Tsirelson's bound for a Bell operator with 5 + 3 observables

Hermitian operators Aᵢ on one system and Bⱼ on another all square to 1. Let E₀ be the least mean of H over all such operators and all states. Does the bound for numbers ±1 still hold?
  (a) H = A₁(2B₁ + B₂ + 3B₃) + A₂(B₁ + B₂ − B₃) + A₃(3B₁ + B₂ + 2B₃) + A₄(B₂ + 3B₃) + A₅(2B₂ − 2B₃)
  (b) H = A₁(B₁ + B₂ + 2B₃) + A₂(2B₁ + B₂ + B₃) + A₃(B₁ + B₂ − 2B₃) + A₄(B₂ − B₃) + A₅(B₂ + 2B₃)
  (c) H = A₁(2B₁ + 2B₂ + 2B₃) + A₂(B₁ + B₂ − 2B₃) + A₃(B₁ + B₂ + B₃) + A₄(2B₂ − 2B₃) + A₅(2B₂ − B₃)
  (d) H = A₁(2B₁ + 2B₂ + B₃) + A₂(2B₁ − B₂ + 2B₃) + A₃(2B₁ − 2B₂ + B₃) + A₄(2B₂ − 2B₃) + A₅(B₂ + 2B₃)

Bounds are rounded outwards (lower ones down, upper ones up). Percentages come from the rounded numbers as printed.

(a) Write H = Σ AᵢCᵢ. With numbers ±1, the best A's give −Σ|Cᵢ|, and B₁ = 1 loses nothing. The signs of the B's give Σ|Cᵢ| = 17 for +++, 11 for ++−, 15 for +−+, 7 for +−−. So classically H ≥ −17.

For operators, with braces for anticommutators,
  C₁² = 14 + 2{B₁, B₂} + 6{B₁, B₃} + 3{B₂, B₃}
  C₂² = 3 + {B₁, B₂} − {B₁, B₃} − {B₂, B₃}
  C₃² = 14 + 3{B₁, B₂} + 6{B₁, B₃} + 2{B₂, B₃}
  C₄² = 10 + 3{B₂, B₃}
  C₅² = 8 − 4{B₂, B₃}
Weights are chosen roughly in proportion to 1/√⟨Cᵢ²⟩ at a numerical minimum of ⟨H⟩. The anticommutators cancel or fit into squares: W = C₁² + 4C₂² + C₃² + 2C₄² + 3C₅² = 84 + 9{B₁, B₂} + 8{B₁, B₃} − 5{B₂, B₃} = 109 − [(1/5)(−8B₁ + 5B₂ + 5B₃)² + (−B₁ + B₂)² + (1/5)B₁²] ≤ 109. As ⟨AᵢCᵢ⟩² ≤ ⟨Cᵢ²⟩, Cauchy–Schwarz gives ⟨H⟩² ≤ (1 + 1/4 + 1 + 1/2 + 1/3)·109 = 4033/12, and E₀ ≥ −18.3326.

In a singlet, spin components along unit vectors a and b have the mean product −a·b, so an Aᵢ along Cᵢ gives minus its length. With Pauli matrices Z and X, take B₁ = Z, B₂ = (4/5)Z + (3/5)X, B₃ = (4/5)Z − (3/5)X. Then
  C₁ = (26/5)Z − (6/5)X, of length 2√178/5
  C₂ = Z + (6/5)X, of length √61/5
  C₃ = (27/5)Z − (3/5)X, of length 3√82/5
  C₄ = (16/5)Z − (6/5)X, of length 2√73/5
  C₅ = (12/5)X, of length 12/5
and ⟨H⟩ ≤ −18.1495, which breaks the classical bound.

Hence −18.3326 ≤ E₀ ≤ −18.1495, a gap of 16% of the trial state's violation of the classical bound (18.1495 − 17 = 1.1495).

(b) The signs of the B's give Σ|Cᵢ| = 11 for +++, 9 for ++−, 9 for +−+, 7 for +−−. So classically H ≥ −11.

For operators,
  C₁² = 6 + {B₁, B₂} + 2{B₁, B₃} + 2{B₂, B₃}
  C₂² = 6 + 2{B₁, B₂} + 2{B₁, B₃} + {B₂, B₃}
  C₃² = 6 + {B₁, B₂} − 2{B₁, B₃} − 2{B₂, B₃}
  C₄² = 2 − {B₂, B₃}
  C₅² = 5 + 2{B₂, B₃}
Then W = 2C₁² + 2C₂² + 3C₃² + 6C₄² + 2C₅² = 64 + 9{B₁, B₂} + 2{B₁, B₃} − 2{B₂, B₃} = 83 − [(−2B₁ + 2B₂ + B₃)² + 5(B₁ − B₂)²] ≤ 83. So ⟨H⟩² ≤ (1/2 + 1/2 + 1/3 + 1/6 + 1/2)·83 = 166, and E₀ ≥ −√166 ≥ −12.8841.

Take B₁ = Z, B₂ = Z, B₃ = (1/2)Z + (√3/2)X. Then
  C₁ = 3Z + √3 X, of length 2√3
  C₂ = (7/2)Z + (√3/2)X, of length √13
  C₃ = Z − √3 X, of length 2
  C₄ = (1/2)Z − (√3/2)X, of length 1
  C₅ = 2Z + √3 X, of length √7
and ⟨H⟩ = −3 − 2√3 − √7 − √13 ≤ −12.7154, which breaks the classical bound.

Hence −12.8841 ≤ E₀ ≤ −12.7154, a gap of 9.8% of the trial state's violation of the classical bound (12.7154 − 11 = 1.7154).

(c) The signs of the B's give Σ|Cᵢ| = 10 for +++, 14 for ++−, 12 for +−+, 6 for +−−. So classically H ≥ −14.

For operators,
  C₁² = 12 + 4{B₁, B₂} + 4{B₁, B₃} + 4{B₂, B₃}
  C₂² = 6 + {B₁, B₂} − 2{B₁, B₃} − 2{B₂, B₃}
  C₃² = 3 + {B₁, B₂} + {B₁, B₃} + {B₂, B₃}
  C₄² = 8 − 4{B₂, B₃}
  C₅² = 5 − 2{B₂, B₃}
Then W = 3C₁² + 4C₂² + 6C₃² + 3C₄² + 4C₅² = 122 + 22{B₁, B₂} + 10{B₁, B₃} − 10{B₂, B₃} = 171 − [5(−2B₁ + 2B₂ + B₃)² + 2(B₁ − B₂)²] ≤ 171. So ⟨H⟩² ≤ (1/3 + 1/4 + 1/6 + 1/3 + 1/4)·171 = 228, and E₀ ≥ −2√57 ≥ −15.0997.

Take B₁ = Z, B₂ = (4/5)Z + (3/5)X, B₃ = −X. Then
  C₁ = (18/5)Z − (4/5)X, of length 2√85/5
  C₂ = (9/5)Z + (13/5)X, of length √10
  C₃ = (9/5)Z − (2/5)X, of length √85/5
  C₄ = (8/5)Z + (16/5)X, of length 8√5/5
  C₅ = (8/5)Z + (11/5)X, of length √185/5
and ⟨H⟩ ≤ −14.9920, which breaks the classical bound.

Hence −15.0997 ≤ E₀ ≤ −14.9920, a gap of 11% of the trial state's violation of the classical bound (14.992 − 14 = 0.992).

(d) The signs of the B's give Σ|Cᵢ| = 12 for +++, 10 for ++−, 16 for +−+, 8 for +−−. So classically H ≥ −16.

For operators,
  C₁² = 9 + 4{B₁, B₂} + 2{B₁, B₃} + 2{B₂, B₃}
  C₂² = 9 − 2{B₁, B₂} + 4{B₁, B₃} − 2{B₂, B₃}
  C₃² = 9 − 4{B₁, B₂} + 2{B₁, B₃} − 2{B₂, B₃}
  C₄² = 8 − 4{B₂, B₃}
  C₅² = 5 + 2{B₂, B₃}
Then W = 3C₁² + 2C₂² + 2C₃² + 2C₄² + 5C₅² = 104 + 18{B₁, B₃} = 140 − [18(B₁ − B₃)²] ≤ 140. So ⟨H⟩² ≤ (1/3 + 1/2 + 1/2 + 1/2 + 1/5)·140 = 854/3, and E₀ ≥ −16.8721.

Take B₁ = Z, B₂ = −(1/2)Z − (√3/2)X, B₃ = Z. Then
  C₁ = 2Z − √3 X, of length √7
  C₂ = (9/2)Z + (√3/2)X, of length √21
  C₃ = 4Z + √3 X, of length √19
  C₄ = −3Z − √3 X, of length 2√3
  C₅ = (3/2)Z − (√3/2)X, of length √3
and ⟨H⟩ = −3√3 − √7 − √19 − √21 ≤ −16.7833, which breaks the classical bound.

Hence −16.8721 ≤ E₀ ≤ −16.7833, a gap of 11% of the trial state's violation of the classical bound (16.7833 − 16 = 0.7833).